Relaxation of a shock in a biased exclusion process with up to 4 particles a site

A particle hops from a site with a to a neighbour with b at rate u(a)v(b) times 25/26 to the right and 1/26 to the left, where u(1…4) = 1, 1, 1, 2 and v(0…3) = 3, 1, 1, 1. Detailed balance makes minus the generator similar to a symmetric H = Σhᵢ on the infinite chain. Bound Δ, the infimum of its positive spectrum over finite changes to the empty chain, the full chain and the kink that is empty on the left and full on the right.

All bounds are rounded outwards (lower ones down, upper ones up). The percentage width comes from the printed bounds, as does the percentage after “at least”, which is rounded down.

By occupations, minus the generator has these nonzero blocks on one bond:
01 10: [[3,−3], [−75,75]]/26, eigenvalues 0, 3
02 11 20: [[3,−3,0], [−25,26,−1], [0,−75,75]]/26, characteristic polynomial x(676x² − 2704x + 2103), eigenvalues 0, (52 − √601)/26, (52 + √601)/26
03 12 21 30: [[3,−3,0,0], [−25,26,−1,0], [0,−25,26,−1], [0,0,−75,75]]/26, characteristic polynomial x(338x³ − 1690x² + 2391x − 1014), eigenvalues 0, 0.832, 1.23, 2.94
04 13 22 31 40: [[6,−6,0,0,0], [−25,26,−1,0,0], [0,−25,26,−1,0], [0,0,−25,26,−1], [0,0,0,−150,150]]/26, eigenvalues 0, 0.758, 1.08, 1.35, 5.82
14 23 32 41: [[2,−2,0,0], [−25,26,−1,0], [0,−25,26,−1], [0,0,−50,50]]/26, eigenvalues 0, 21/26, 31/26, 2
24 33 42: [[2,−2,0], [−25,26,−1], [0,−50,50]]/26, eigenvalues 0, 1, 2
34 43: [[1,−1], [−25,25]]/13, eigenvalues 0, 2
The largest eigenvalue of any block is at most 59/10. The slowest blocks on two bonds are
3 particles: eigenvalues 0, 0.802, 1.20, 1.87, 2.67, …
4 particles: eigenvalues 0, 0.747, 1.06, 1.32, 1.62, …
5 particles: eigenvalues 0, 0.802, 1.18, 1.46, 1.65, …
6 particles: eigenvalues 0, 0.983, 1.05, 1.38, 1.59, …
7 particles: eigenvalues 0, 0.827, 1.22, 1.38, 1.56, …
8 particles: eigenvalues 0, 0.747, 1.05, 1.31, 1.46, …
9 particles: eigenvalues 0, 0.776, 1.15, 1.60, 1.85, …
244 334 343 424 433 442: [[2,−2,0,0,0,0], [−25,28,−2,−1,0,0], [0,−50,52,0,−2,0], [0,−50,0,52,−2,0], [0,0,−50,−25,76,−1], [0,0,0,0,−50,50]]/26, characteristic polynomial x(x − 2)(338x² − 1014x + 651)(338x² − 1690x + 1953), eigenvalues 0, (39 − √219)/26, (65 − √319)/26, 2, (39 + √219)/26, …

Upper bounds. A lone particle or hole has the band w(1 − (5/13)cos k), with w = 3 or 2, so Δ ≤ 16/13. A kink's sector has exactly one zero mode, so by min–max the second level of any truncation is at least Δ. The configurations …0044…, …001344…, …0010344…, …002244…, …0014344… give [[6,−6,0,0,0], [−25,31,−3,−1,−2], [0,−75,83,0,0], [0,−25,0,31,0], [0,−50,0,0,57]]/26, whose lowest level is about 0.00523 and whose second is at most 1.01. A droplet, a few particles in the empty chain or holes in the full one, has no zero mode, so its first level counts. It is taken up to translation, at k = 0. Keeping more and more configurations:
sector of | configurations kept | Δ ≤ | seconds, including any abandoned larger truncations
…0044… | 5, 23, 226 | 1.01, 0.753, 0.730530 | 0.9
…00144… | 7, 29, 272 | 0.938, 0.777, 0.767 | 0.7
…00244… | 8, 32, 290 | 0.992, 0.913, 0.906 | 0.7
…00344… | 7, 29, 272 | 0.963, 0.803, 0.795 | 0.7
…00200… | 3, 5, 9, 15, 31 | 2.58, 2.56, 2.56, 2.56, 2.56 | 0.04
…00300… | 6, 15, 45, 120, 496 | 2.74, 2.73, 2.73, 2.73, 2.73 | 0.9
…00400… | 7, 22, 95, 372 | 3.43, 3.31, 3.30, 3.30 | 1
…004100… | 12, 45, 238 | 3.59, 3.50, 3.49 | 0.9
…44244… | 3, 5, 9, 15, 31 | 1.72, 1.71, 1.71, 1.71, 1.71 | 0.04
…44144… | 6, 15, 45, 120, 496 | 1.83, 1.82, 1.82, 1.82, 1.82 | 0.9
…44044… | 7, 22, 95, 372 | 2.52, 2.42, 2.42, 2.42 | 1
…440344… | 12, 45, 238 | 2.66, 2.59, 2.59 | 1

Lower bounds. Let εₘ be the least nonzero level of m consecutive terms with open ends. Terms more than 1 apart commute, so their products are ≥ 0, and ‖h‖ ≤ 5.9. Squaring the block and adding its translates, as Knabe did, then gives Δ ≥ (mεₘ − 5.9)/(m − 1), which no length below makes positive. More flexibly, a semidefinite program makes Σᵢⱼhᵢhⱼ/(m − |i − j|) − γΣhᵢ/m + Y⊗1 − 1⊗Y ≥ 0 on the block, where Y acts on the excited states of m − 1 terms, within each class of strings that they connect. Over all translates Y cancels and only distant products are missing, so H² ≥ γH and Δ ≥ γ.
m | largest matrix | εₘ ≥ | particles in it | unknowns in Y | γ | seconds
2 | 19 | 0.7465 | 4 | 30 | 0.72994 | 0.07
3 | 85 | 0.7339 | 8 | 813 | 0.730489 | 0.9
4 | 381 | 0.7322 | 12 | – | not run | 0.4

What mattered at m = 3. Each version of that inequality is limited by a worst block state (uncertified), whose products at distance 0, 1, … add up to about the best γ, in units of its energy. With Y = 0 it has 3, 92, 5% of its energy on successive terms, whereas Y forces equal shares.
version | % of its energy in the leading parts of h, by particles n on the bond | products by distance | γ
Y = 0 | n = 4: 81, n = 3: 7, n = 5: 4, n = 7: 4, the rest: 4 | 0.933, −0.264, 0.0001 | 0.669
no products beyond distance 1 | n = 4: 83, n = 3: 8, n = 5: 5, n = 7: 2, the rest: 2 | 0.838, −0.107 | 0.73034
full | n = 4: 83, n = 3: 8, n = 5: 5, n = 7: 2, the rest: 2 | 0.837, −0.107, 0.0001 | 0.730489

So 0.730489 ≤ Δ ≤ 0.730530, a width of 0.0056% of the upper bound. The sector of …0044… therefore has a level at least 40% below the lone particle's and hole's bands.